The monomer–dimer gas on a two-dimensional net with coordination 2 and 4

The infinite net has sites A, B, C and D in each cell (r₁,r₂). The bonds are A–B(1,0), A–C, A–D(0,−1), A–D(1,−1), B–C, C–D, C–D(1,0) and their translates, where a bare letter means cell 0. Dimers cover bonds, no two sharing a site, with activity z = 1/4. Bound the pressure p = lim (ln Z)/N per site.

Bounds are rounded outwards (lower ones down, upper ones up). Gaps and percentages come from the printed numbers.

By Heilmann–Lieb the matching polynomial's roots are real, with squares x ≤ 4(4 − 1) = 12. So p is the mean of g(x) = ½ ln(1 + (1/4)x), whose derivatives alternate in sign. By Godsil, ⟨xᵏ⟩ counts closed walks of length 2k on the tree of self-avoiding paths.

From A or C, the paths of 1, 2, … steps number 4, 10, 28, 70, 172, and the closed walks of 2, 4, … steps 4, 4² + 1 + 3×3 = 26, 4³ + 2×4×10 + 1² + 3×3² + 28 = 200, then 1674 and 14718.
From B, the paths of 1, 2, … steps number 2, 6, 18, 50, 118, and the closed walks of 2, 4, … steps 2, 2² + 2×3 = 10, 2³ + 2×2×6 + 2×3² + 18 = 68, then 534 and 4528.
From D, the paths of 1, 2, … steps number 4, 12, 28, 72, 188, and the closed walks of 2, 4, … steps 4, 4² + 4×3 = 28, 4³ + 2×4×12 + 4×3² + 28 = 224, then 1912 and 16980.
With one ring of 4 bonds per cell, the mean first departs from that on the tree of all non-reversing paths at k = 4: 2901/2 − 8×1/4 = 2897/2.

For k = 0, 1, …, the moments mₖ = ⟨xᵏ⟩ begin 1, 7/2, 45/2, 173, 2897/2, 12736, 115566, 1071931. The means of (12 − x)xᵏ begin 17/2, 39/2, 97, 1255/2, 4646, 37266.

A Gauss, Radau or Lobatto rule replaces the spectrum by a few weighted nodes with the same moments up to order K, fixing none, one or both ends of x's range as nodes. The others are the roots of a polynomial that is orthogonal under the weight which vanishes at those ends. The rule integrates a Hermite interpolant of g, whose remainder has one sign, so rules with a node at 0 give lower bounds and the others upper bounds.
K = 1: Lobatto gives (17/24) g(0) + (7/24) g(12), so p ≥ 0.202.
   Gauss gives g(7/2), so p ≤ 0.315.
K = 2: Radau gives (41/90) g(0) + (49/90) g(45/7), so p ≥ 0.260.
   Radau gives (289/330) g(39/17) + (41/330) g(12) ≈ 0.1985 + 0.0861, so p ≤ 0.285.
K = 3: Lobatto gives 0.3817 g(0) + 0.55797 g(194/39) + (397/6576) g(12) ≈ 0 + 0.2254 + 0.0418, so p ≥ 0.2672.
   Gauss, from the roots of 41x² − 377x + 397, gives 0.662147 g(1.21309) + 0.33785 g(7.9820) ≈ 0.08769 + 0.18533, so p ≤ 0.2731.
K = 4: Radau, from the roots of 397x² − 4709x + 10649, gives 0.2911 g(0) + 0.47631 g(3.0411) + 0.23259 g(8.8203) ≈ 0 + 0.13467 + 0.13545, so p ≥ 0.2701.
   Radau, from the roots of 1777x² − 13769x + 11309, gives 0.5904 g(0.9339) + 0.3792 g(6.815) + 0.03040 g(12) ≈ 0.0619 + 0.1886 + 0.0211, so p ≤ 0.2716.
K = 5: Lobatto, from the roots of 11309x² − 118918x + 227623, gives 0.2610 g(0) + 0.45080053 g(2.5162286) + 0.2731696 g(7.999113) + 0.01504738 g(12) ≈ 0 + 0.1099956 + 0.1500436 + 0.0104300, so p ≥ 0.27046.
   Gauss, from the roots of 1240x³ − 17909x² + 62693x − 30993, gives 0.47454 g(0.58962) + 0.3514666 g(4.562999) + 0.1740 g(9.290) ≈ 0.032625 + 0.133760 + 0.104462, so p ≤ 0.27085.
K = 6: Radau, from the roots of 51655x³ − 887303x² + 4287206x − 5080281, gives 0.2171 g(0) + 0.3857 g(1.761) + 0.26237 g(5.8191) + 0.13484 g(9.5973) ≈ 0 + 0.07035 + 0.11781 + 0.08249, so p ≥ 0.27065.
   Radau, from the roots of 52805x³ − 692393x² + 2125386x − 872711, gives 0.4330 g(0.4842) + 0.34916 g(3.9200) + 0.21023 g(8.7081) + 0.007578 g(12) ≈ 0.02474 + 0.11926 + 0.12151 + 0.00525, so p ≤ 0.27076.

Gaps are relative to the last row's midpoint, p ≈ 0.271, and K = 9 is skipped.
K | p ≥ | p ≤ | gap/p
6 | 0.27065 | 0.27076 | 0.041%
7 | 0.270674 | 0.270703 | 0.011%
8 | 0.2706879 | 0.2706958 | 0.0029%
10 | 0.27069077 | 0.27069140 | 0.00023%
11 | 0.27069092 | 0.27069110 | 6.6×10⁻⁵%
These rules and 16 exact moments took 0.8 s. The Mayer series begins 7/16 − 45/128 + 173/384 − 2897/4096 ≈ −0.1708, with growing terms from the second on. Over a range of z, K = 8 gives:
z | p ≥ | p ≤
1/16 | 0.092508 | 0.092509
1/8 | 0.163220 | 0.163222
1/4 | 0.270687 | 0.270696
1/2 | 0.41949 | 0.41964
1 | 0.6086 | 0.6100
5/2 | 0.9099 | 0.9196

The covered share of the sites is ρ = ⟨zx/(1 + zx)⟩. Its derivatives in x alternate too, and the rules without the top node are Padé approximants. These are the first few.
ρ ≤ 7z/(2 + 7z) ≤ 0.4667
ρ ≥ 49z/(14 + 90z) ≥ 0.3356
ρ ≤ (287z + 794z²)/(82 + 754z + 794z²) ≤ 0.3792
ρ ≥ (2779z + 15098z²)/(794 + 9418z + 21298z²) ≥ 0.3657
ρ ≤ (8680z + 69563z² + 61986z³)/(2480 + 35818z + 125386z² + 61986z³) ≤ 0.3699
K = 11 gives 0.3688566 ≤ ρ ≤ 0.3688589. The Bethe approximation, which ignores rings, gives p ≈ 0.270668, and that lies 0.0085% of p below the lower bound.